Band minimum with Rashba spin–orbit coupling, in a hexagonal lattice with plane group p6

A spin-½ particle in the infinite plane has H = p² + 0.8 p₁σy − 0.8 p₂σx + V, where p₁ and p₂ are the components of −i∇ along ∇x and across it (on the side of ∇y), and

V = 0.2 C₁ + 0.1 C₂ + 0.1 C₃
C₁ = cos x + cos y + cos(x − y)
C₂ = cos 2x + cos 2y + cos(2x − 2y)
C₃ = cos(3x − 2y) + cos(2x + y) + cos(x − 3y)

The coordinates are the phases bᵢ·r of the cell's reciprocal basis, so ∇² = ∂x² + ∂x∂y + ∂y², with energies in units of ħ²b₁²/2m. Reciprocal vectors G = (h, j) have integer entries, and |G|² = h² + hj + j². Bound its least energy E₁ over all Bloch vectors.

Bounds are rounded outwards (lower ones down, upper ones up), and squared distances are rounded up. Percentages come from the printed numbers.

Term by term V ≥ −(0.2×3 + 0.1×3 + 0.1×3) = −1.2, and subdividing the cell proves V ≥ v = −0.601. First bound E₀, the least energy of p² + V, whose eigenfunction is positive and so fully symmetric.

function | t = p² | mean square
f₁ = 1 | 0 | 1
f₂ = cos x + cos y + cos(x − y) | 1 | 3/2
f₃ = cos(2x − y) + cos(x − 2y) + cos(x + y) | 3 | 3/2
f₄ = cos 2x + cos 2y + cos(2x − 2y) | 4 | 3/2
f₅ = cos(3x − y) + cos(2x − 3y) + cos(x + 2y) | 7 | 3/2
f₆ = cos(3x − 2y) + cos(2x + y) + cos(x − 3y) | 7 | 3/2
f₇ = cos 3x + cos 3y + cos(3x − 3y) | 9 | 3/2
f₈ = cos(4x − 2y) + cos(2x − 4y) + cos(2x + 2y) | 12 | 3/2
f₉ = cos(4x − 3y) + cos(3x + y) + cos(x − 4y) | 13 | 3/2

C₁f₁ = f₂
C₂f₁ = f₄
C₃f₁ = f₆
Vf₁ = 0.2 f₂ + 0.1 f₄ + 0.1 f₆
C₁f₂ = (3/2) f₁ + f₂ + f₃ + (1/2) f₄
C₂f₂ = (1/2) f₂ + f₃ + (1/2) f₅ + (1/2) f₆ + (1/2) f₇
C₃f₂ = (1/2) f₃ + (1/2) f₄ + (1/2) f₅ + (1/2) f₇ + (1/2) f₈ + (1/2) f₉
Vf₂ = 0.3 f₁ + 0.25 f₂ + 0.35 f₃ + 0.15 f₄ + 0.1 f₅ + 0.05 f₆ + 0.1 f₇ + 0.05 f₈ + 0.05 f₉

Orthogonal to f₁ and f₂, p² + V ≥ t + v ≥ 3 − 0.601 = 2.399. So E = −0.053 is a lower bound if the Schur complement of p² + V − E on f₁ and f₂ is nonnegative. Each other function lowers that by at most the product of its couplings over t + v − E, which leaves [[a, b], [b, c]], with
a = 0.053 − 0.015/3.452 − 0.015/6.452 ≥ 0.0463
c = 1.9545 − 0.18375/2.452 − 0.03375/3.452 − 0.01875/6.452 − 0.015/8.452 − 0.00375/11.452 − 0.00375/12.452 ≥ 1.8644
|b| = |0.3 − 0.0225/3.452 − 0.0075/6.452| ≤ 0.2924
As a > 0 and ac ≥ b², E₀ ≥ −0.053. From above, f₁ + u f₂ has energy (0.6 u + 1.875 u²)/(1 + 1.5 u²), and u = −0.15 gives E₀ ≤ −0.046. More functions give −0.0519 ≤ E₀ ≤ −0.0518.

Without V the least energy is min [p² − 0.8 |p|] = −0.16, so E₁ ≥ −0.761. Multiplying the minimizing spinor plane wave by that eigenfunction gives E₁ ≤ E₀ − 0.16 ≤ −0.211. Completing squares, H = (p₁ + 0.4σy)² + (p₂ − 0.4σx)² − 0.32 + V. A gauge field, even a matrix one, can't bring the kinetic energy below that of the spinor's modulus, so this diamagnetic inequality gives E₁ ≥ E₀ − 0.32 ≥ −0.372. Or give a share s of p² to the spin terms and the rest to V, and add the two parts' least energies. These rows include the best of s = 0.1, 0.2, …, 0.9:

s | spin part ≥ | lattice part ≥ | E₁ ≥
0.5 | −0.320 | −0.088 | −0.408
0.7 | −0.229 | −0.124 | −0.353
0.9 | −0.178 | −0.240 | −0.418

V's symmetries, with the spin turned to match, and time reversal leave 1/6 of the zone, a triangle with corners Γ = (0, 0), K′ = (2/3, −1/3) and K = (1/3, 1/3). Keep 146 spinor waves, and use H ≥ p² − 0.8 |p| − 0.601 on the rest, with |p| ≥ |G| − max |k|, in a Schur complement at energy 0.4, to get a lower matrix. Cut the domain into cells, and let μ be the lower matrix's least eigenvalue at k, which is at most the lowest band there. For any point c, μ − |k − c|² is concave in k, so its least value at the corners bounds the whole cell. With rounded entries, eight triangles give E₁ ≥ −0.258:

corners | μ there | c | squared distance to c | least difference
Γ, (1/3, −1/6), (1/6, 1/6) | −0.089, −0.218, −0.218 | (0.25, 0) | 0.063, 0.021, 0.021 | −0.239
(1/6, 1/6), (1/3, −1/6), (1/3, 1/12) | −0.218, −0.218, −0.230 | (0.3, 0) | 0.024, 0.024, 0.011 | −0.242
(1/6, 1/6), (1/3, 1/12), K | −0.218, −0.230, −0.248 | (0.3, 0.26) | 0.039, 0.027, 0.009 | −0.257
(1/3, −1/6), (1/2, −1/4), (1/2, 0) | −0.218, −0.241, −0.220 | (0.5, −0.17) | 0.028, 0.007, 0.029 | −0.249
(1/3, −1/6), (1/2, 0), (1/3, 1/12) | −0.218, −0.220, −0.230 | (0.38, −0.04) | 0.025, 0.021, 0.012 | −0.243
(1/3, 1/12), (5/12, 1/6), K | −0.230, −0.241, −0.248 | (0.33, 0.24) | 0.025, 0.007, 0.010 | −0.258
(1/3, 1/12), (1/2, 0), (5/12, 1/6) | −0.230, −0.220, −0.241 | (0.4, 0.15) | 0.014, 0.018, 0.001 | −0.244
(1/2, −1/4), K′, (1/2, 0) | −0.241, −0.248, −0.220 | (0.61, −0.22) | 0.017, 0.010, 0.037 | −0.258

Ritz's value at K gives E₁ ≤ −0.247313. The slack is the distance to the best upper bound, as a share of E₀ − E₁ ≈ 0.196. Now bisect the worst cell repeatedly, each half keeping its parent's bound if that is better. Here the corner values and distances aren't rounded.

method | E₁ ≥ | slack | time
diamagnetic | −0.372 | 64% | –
sharing, s = 0.7 | −0.353 | 54% | –
one triangle | −0.331 | 43% | 21 ms
eight triangles | −0.2568 | 4.8% | 0.2 s
30 triangles | −0.24746 | 0.075% | 0.9 s
120 triangles | −0.247315 | 0.0010% | 4.4 s

So −0.247315 ≤ E₁ ≤ −0.247313. At Γ the band is at least −0.089, so the minimum isn't there. The spin terms gain between 1.22 and 1.23 times what they do without V. At other couplings:

spin–orbit terms times | E₀ − E₁ | without V | a near-best k
0.5 | [0.043, 0.044] | 0.040 | (0.13, 0.11)
1 | [0.195, 0.196] | 0.160 | (0.33, 0.33)
1.5 | [0.429, 0.430] | 0.360 | (0.33, 0.33)